Rotating before bounding: six Majorana fermions with five couplings

The γᵢ are Hermitian, with γᵢγⱼ + γⱼγᵢ = 2δᵢⱼ, and act on 8 states, of both fermion parities. A string is a Hermitian product such as iγ₁γ₂, and squares to 1. Enclose the lowest eigenvalue E₀ of
  (a) H = iγ₂γ₃ − γ₁γ₂γ₃γ₅ − γ₁γ₂γ₄γ₅ + γ₂γ₃γ₅γ₆ + γ₂γ₄γ₅γ₆
  (b) H = −2iγ₂γ₃ + γ₁γ₂γ₃γ₅ − γ₁γ₂γ₄γ₅ + 2γ₂γ₃γ₅γ₆ − 2γ₂γ₄γ₅γ₆
  (c) H = −2iγ₂γ₃ + γ₁γ₂γ₃γ₅ + 2γ₁γ₂γ₄γ₅ + 4γ₂γ₃γ₅γ₆ + γ₂γ₄γ₅γ₆

Bounds, including intermediate ones, are rounded outwards (lower ones down, upper ones up). Percentages come from the rounded numbers as printed.

(a) A sum Σ aP of mutually anticommuting strings squares to Σ a², so it is at least −√(Σ a²). Splitting the terms into such groups,
  iγ₂γ₃ − γ₁γ₂γ₄γ₅ + γ₂γ₄γ₅γ₆ ≥ −√(1 + 1 + 1) = −√3
  −γ₁γ₂γ₃γ₅ + γ₂γ₃γ₅γ₆ ≥ −√(1 + 1) = −√2
and E₀ ≥ −√2 − √3 ≥ −3.1463.

A unitary U = exp(iθG/2) keeps the spectrum but changes this bound, so G and θ can be chosen to improve it. A string P that anticommutes with G becomes U†PU = cP + i·sPG, where c = cos θ and s = sin θ. G = iγ₃γ₄ with c = 0.6, s = 0.8 sends
  iγ₂γ₃ → (3i/5)γ₂γ₃ − (4i/5)γ₂γ₄, −γ₁γ₂γ₃γ₅ → −0.6γ₁γ₂γ₃γ₅ + 0.8γ₁γ₂γ₄γ₅, −γ₁γ₂γ₄γ₅ → −0.6γ₁γ₂γ₄γ₅ − 0.8γ₁γ₂γ₃γ₅, γ₂γ₃γ₅γ₆ → 0.6γ₂γ₃γ₅γ₆ − 0.8γ₂γ₄γ₅γ₆, γ₂γ₄γ₅γ₆ → 0.6γ₂γ₄γ₅γ₆ + 0.8γ₂γ₃γ₅γ₆
and gives H′ = (3i/5)γ₂γ₃ − (4i/5)γ₂γ₄ − 1.4γ₁γ₂γ₃γ₅ + 0.2γ₁γ₂γ₄γ₅ + 1.4γ₂γ₃γ₅γ₆ − 0.2γ₂γ₄γ₅γ₆.

Grouping again,
  (3i/5)γ₂γ₃ + 0.2γ₁γ₂γ₄γ₅ − 0.2γ₂γ₄γ₅γ₆ ≥ −0.664
  −(4i/5)γ₂γ₄ − 1.4γ₁γ₂γ₃γ₅ + 1.4γ₂γ₃γ₅γ₆ ≥ −2.136
so E₀ ≥ −2.8.

For an upper bound, use the original H and start from the uniform mixture with iγ₂γ₃ = −1, iγ₁γ₅ = 1. Apply U in turn for
  G = iγ₁γ₆, c₁ = 21/29, s₁ = 20/29
  G = iγ₃γ₄, c₂ = 15/17, s₂ = 8/17
Only products of the fixed strings have nonzero means in the starting state, so ⟨iγ₂γ₃⟩ = −c₂ = −15/17, ⟨γ₁γ₂γ₃γ₅⟩ = c₁c₂ = 315/493, ⟨γ₁γ₂γ₄γ₅⟩ = c₁s₂ = 168/493, ⟨γ₂γ₃γ₅γ₆⟩ = −s₁c₂ = −300/493, ⟨γ₂γ₄γ₅γ₆⟩ = −s₁s₂ = −160/493. This gives ⟨H⟩ = −15/17 − 315/493 − 168/493 − 300/493 − 160/493 = −1378/493 ≤ −2.7951.

Hence −2.8 ≤ E₀ ≤ −2.7951, a gap of 0.18% of the trial energy's depth below the spectrum's mean (at 0). Numerically (uncertified) E₀ ≈ −2.79793, so the upper bound has 58% of the slack.

(b) Grouping the terms,
  −2iγ₂γ₃ − γ₁γ₂γ₄γ₅ − 2γ₂γ₄γ₅γ₆ ≥ −√(4 + 1 + 4) = −3
  γ₁γ₂γ₃γ₅ + 2γ₂γ₃γ₅γ₆ ≥ −√(1 + 4) = −√5
and E₀ ≥ −3 − √5 ≥ −5.2361.

G = iγ₃γ₄ with c = 0.6, s = −0.8 sends
  −2iγ₂γ₃ → −(6i/5)γ₂γ₃ − (8i/5)γ₂γ₄, γ₁γ₂γ₃γ₅ → 0.6γ₁γ₂γ₃γ₅ + 0.8γ₁γ₂γ₄γ₅, −γ₁γ₂γ₄γ₅ → −0.6γ₁γ₂γ₄γ₅ + 0.8γ₁γ₂γ₃γ₅, 2γ₂γ₃γ₅γ₆ → 1.2γ₂γ₃γ₅γ₆ + 1.6γ₂γ₄γ₅γ₆, −2γ₂γ₄γ₅γ₆ → −1.2γ₂γ₄γ₅γ₆ + 1.6γ₂γ₃γ₅γ₆
and gives H′ = −(6i/5)γ₂γ₃ − (8i/5)γ₂γ₄ + 1.4γ₁γ₂γ₃γ₅ + 0.2γ₁γ₂γ₄γ₅ + 2.8γ₂γ₃γ₅γ₆ + 0.4γ₂γ₄γ₅γ₆.

Grouping again,
  −(6i/5)γ₂γ₃ + 0.2γ₁γ₂γ₄γ₅ + 0.4γ₂γ₄γ₅γ₆ ≥ −1.281
  −(8i/5)γ₂γ₄ + 1.4γ₁γ₂γ₃γ₅ + 2.8γ₂γ₃γ₅γ₆ ≥ −3.516
so E₀ ≥ −4.797.

For an upper bound, use the original H and start from the uniform mixture with iγ₂γ₃ = iγ₅γ₆ = 1. Apply U in turn for
  G = iγ₃γ₄, c₁ = 15/17, s₁ = −8/17
  G = iγ₁γ₆, c₂ = 15/17, s₂ = 8/17
Then ⟨iγ₂γ₃⟩ = c₁ = 15/17, ⟨γ₁γ₂γ₃γ₅⟩ = −c₁s₂ = −120/289, ⟨γ₁γ₂γ₄γ₅⟩ = −s₁s₂ = 64/289, ⟨γ₂γ₃γ₅γ₆⟩ = −c₁c₂ = −225/289, ⟨γ₂γ₄γ₅γ₆⟩ = −s₁c₂ = 120/289. This gives ⟨H⟩ = −2·(15/17) − 120/289 − 64/289 + 2·(−225/289) − 2·(120/289) = −1384/289 ≤ −4.7889.

Hence −4.797 ≤ E₀ ≤ −4.7889, a gap of 0.17% of the trial energy's depth below the spectrum's mean (at 0). Numerically E₀ ≈ −4.79002, so the lower bound has 86% of the slack.

(c) Grouping the terms,
  −2iγ₂γ₃ + 2γ₁γ₂γ₄γ₅ + γ₂γ₄γ₅γ₆ ≥ −√(4 + 4 + 1) = −3
  γ₁γ₂γ₃γ₅ + 4γ₂γ₃γ₅γ₆ ≥ −√(1 + 16) = −√17
and E₀ ≥ −3 − √17 ≥ −7.1232.

G = iγ₃γ₄ with c = 0.6, s = −0.8 sends
  −2iγ₂γ₃ → −(6i/5)γ₂γ₃ − (8i/5)γ₂γ₄, γ₁γ₂γ₃γ₅ → 0.6γ₁γ₂γ₃γ₅ + 0.8γ₁γ₂γ₄γ₅, 2γ₁γ₂γ₄γ₅ → 1.2γ₁γ₂γ₄γ₅ − 1.6γ₁γ₂γ₃γ₅, 4γ₂γ₃γ₅γ₆ → 2.4γ₂γ₃γ₅γ₆ + 3.2γ₂γ₄γ₅γ₆, γ₂γ₄γ₅γ₆ → 0.6γ₂γ₄γ₅γ₆ − 0.8γ₂γ₃γ₅γ₆
and gives H′ = −(6i/5)γ₂γ₃ − (8i/5)γ₂γ₄ − γ₁γ₂γ₃γ₅ + 2γ₁γ₂γ₄γ₅ + 1.6γ₂γ₃γ₅γ₆ + 3.8γ₂γ₄γ₅γ₆.

Grouping again,
  −(6i/5)γ₂γ₃ + 2γ₁γ₂γ₄γ₅ + 3.8γ₂γ₄γ₅γ₆ ≥ −4.459
  −(8i/5)γ₂γ₄ − γ₁γ₂γ₃γ₅ + 1.6γ₂γ₃γ₅γ₆ ≥ −2.474
so E₀ ≥ −6.933.

For an upper bound, use the original H and start from the uniform mixture with iγ₂γ₃ = iγ₅γ₆ = 1. Apply U for
  G = γ₁γ₃γ₄γ₅, c₁ = 21/29, s₁ = −20/29
Then ⟨iγ₂γ₃⟩ = c₁ = 21/29, ⟨γ₁γ₂γ₃γ₅⟩ = ⟨γ₂γ₄γ₅γ₆⟩ = 0, ⟨γ₁γ₂γ₄γ₅⟩ = s₁ = −20/29, ⟨γ₂γ₃γ₅γ₆⟩ = −1. This gives ⟨H⟩ = −2·(21/29) + 2·(−20/29) + 4·(−1) = −198/29 ≤ −6.8275.

Hence −6.933 ≤ E₀ ≤ −6.8275, a gap of 1.5% of the trial energy's depth below the spectrum's mean (at 0). Numerically E₀ ≈ −6.9017, so the upper bound has 70% of the slack.